The Hartree–Fock weight in [NH₂CHCHCHOH]⁺, from energy moments

C₃H₆NO⁺ is the planar all-trans zigzag NH₂–CH–CH–CH–OH, numbered 1 to 5 in that order. Its chain bonds lie in the yz plane at ±30° to +y, with the even atoms towards +z, and all its angles are 120°, with the zigzag continued by the H on O5. It has N1–C2 = 1.32, C2–C3 = 1.41, C3–C4 = 1.38, C4–O5 = 1.30, N–H = 1.01, C–H = 1.09 and O–H = 0.97 Å. Ĥ is the Coulomb Hamiltonian of 6 π electrons (32 more are frozen) in 5 orbitals: π₁² π₂² π₃² of Hartree–Fock (RHF) in cc-pVDZ, and the 2 virtual π combinations closest to the STO-3G space. Its rounded integrals define a finite-basis problem, not the continuum one. Energies are in mEh, with totals counted from E(RHF) = −246.193 Eh. The Fock levels are π₁ −788 (69% on O5), π₂ −722 (59% on N1), π₃ −540 (50% on C3), π₄ −46 (40% on C2) and π₅ 155 (39% on C3). Percentages are uncertified weights of orbitals on atoms and, below, of vectors in excitations i → a of the RHF determinant (only the largest are listed).

ψ is the lowest of 50 ¹A′ states (in Cs), with energy E₀. Bound w = |⟨Φ|ψ⟩|², for the RHF determinant Φ, from its Lanczos coefficients a_k (diagonal) and b_k, which encode its energy moments, and a sharp floor under the second level. Bounds are rounded outwards. Widths are taken from the printed bounds; other table entries, intermediate steps and diagnostics use unrounded values.

As exceptions, (V/D)², the share of the variance and the share of the slack come from the printed numbers.

The second ¹A′ level (87% π₃ → π₄), rounded down, is β = 223. A verified Cholesky factorization of Ĥ − β plus a rank-one term proves that only ψ lies below it (this step needs the whole matrix, and is not timed below). So w is Φ's whole weight below 223. These are the heaviest excitations in ψ, each with the norm V and mean energy D of its part of ĤΦ, and the first-order weight (V/D)² (all uncertified):
excitation | coupling V | energy D | (V/D)² | weight in ψ
π₃² → π₄² | 66 | 613 | 0.012 | 0.0072
π₃² → π₅² | 75 | 865 | 0.0075 | 0.0057
π₂² → π₄² | 69 | 1019 | 0.0046 | 0.0054
π₂² → π₄ π₅ | 55 | 1360 | 0.0016 | 0.0035
π₃ → π₄ | 0 | – | 0 | 0.0017

Their V² make up 61% of the variance, b₁² = 170.07². With a₁ = 0, Cantelli's inequality gives w ≥ 223²/(223² + 170.07²) ≈ 0.632. Next, a₂ = 1026.73, so the Ritz values are 513.365 ∓ √(513.365² + 170.07²) = −27.44 and 1054.17. As E₀ is below the first, averaging (Ĥ − 1054.17)² in Φ gives w ≤ (170.07² + 1054.17²)/1081.61² ≈ 0.975 (Gauss). For the other side, the pivots of the Lanczos matrix minus β start from d₁ = −223, with d₂ = 1026.73 − 223 + 170.07²/223 = 933.4. Closing the chain with a* = β + b₂²/d₂ = 223 + 315.19²/933.4 = 329.4 makes β an eigenvalue, with the levels −36.5, 223 and 1169.7 (Gauss–Radau) and the lowest eigenvector (1, −0.2148, 0.1850). No spectrum with these moments has less weight below β (Chebyshev–Markov–Stieltjes), so w ≥ 1/(1 + 0.2148² + 0.1850²) ≈ 0.925.

Repeating this for 9 steps (0.2 ms to find a_k and b_k), the lowest levels also enclose E₀ (Lehmann, Ritz). The last column uses the uncertified w = 0.96312:
k | a_k | b_k | d_k | a* | E₀ ≥ | E₀ ≤ | w ≥ | w ≤ | width/(1 − w)
1 | 0 | 170 | −223 | 93 | −129.8 | 0 | 0.632 | 1 | 10
2 | 1027 | 315 | 933 | 329 | −36.6 | −27.4 | 0.925 | 0.975 | 1.4
3 | 1309 | 700 | 980 | 724 | −31.7 | −29.4 | 0.954 | 0.970 | 0.43
4 | 1666 | 861 | 942 | 1011 | −30.79 | −30.06 | 0.9603 | 0.9667 | 0.17
5 | 1626 | 584 | 615 | 778 | −30.58 | −30.37 | 0.9622 | 0.9645 | 0.062
6 | 1430 | 585 | 652 | 748 | −30.520 | −30.465 | 0.96291 | 0.96364 | 0.020
7 | 1273 | 631 | 525 | 981 | −30.508 | −30.491 | 0.96306 | 0.96333 | 0.0073
8 | 1406 | 534 | 425 | 893 | −30.5050 | −30.5008 | 0.963108 | 0.963184 | 0.0021
9 | 1298 | 559 | 405 | 994 | −30.5044 | −30.5033 | 0.963118 | 0.963140 | 0.00060

At k = 3, 57% of the slack is in the lower bound, whose spectrum puts 0.021 at 223. The true second level has 0.0041, and the heaviest excited levels have 0.0041 at 224 (87% π₃ → π₄), 0.0050 at 811 (30% π₃² → π₄ π₅) and 0.0066 at 1006 (43% π₂² → π₄²), uncertified. Lowering β to 96 or 20 would leave w ≥ 0.921 or 0.752. Knowing E₀ = −30.50 would give Eckart's w ≥ 223/253.50 ≈ 0.879, and Gordon's w ≤ 1/(1 + (30.50/170.07)²) ≈ 0.969, and then [0.9575, 0.9653] at k = 2, [0.9618, 0.9639] at k = 3 and [0.96269, 0.96336] at k = 4.

Varying C3–C4, with new orbitals each time:
C3–C4 | b₁ | a₂ | b₂ | β | w ≥ (Cantelli) | w at k = 2 | w later | heaviest excitation
1.20 Å | 173 | 1059 | 319 | 258 | 0.690 | [0.936, 0.976] | [0.9643, 0.9660] at k = 5 | 0.80% π₂² → π₄²
1.38 Å | 170 | 1027 | 315 | 223 | 0.632 | [0.925, 0.975] | [0.9622, 0.9645] at k = 5 | 0.72% π₃² → π₄²
1.50 Å | 168 | 1023 | 311 | 200 | 0.585 | [0.919, 0.975] | [0.9624, 0.9651] at k = 5 | 0.75% π₃² → π₄²
1.70 Å | 166 | 1030 | 304 | 174 | 0.524 | [0.912, 0.977] | [0.9651, 0.9673] at k = 5 | 0.82% π₃² → π₅²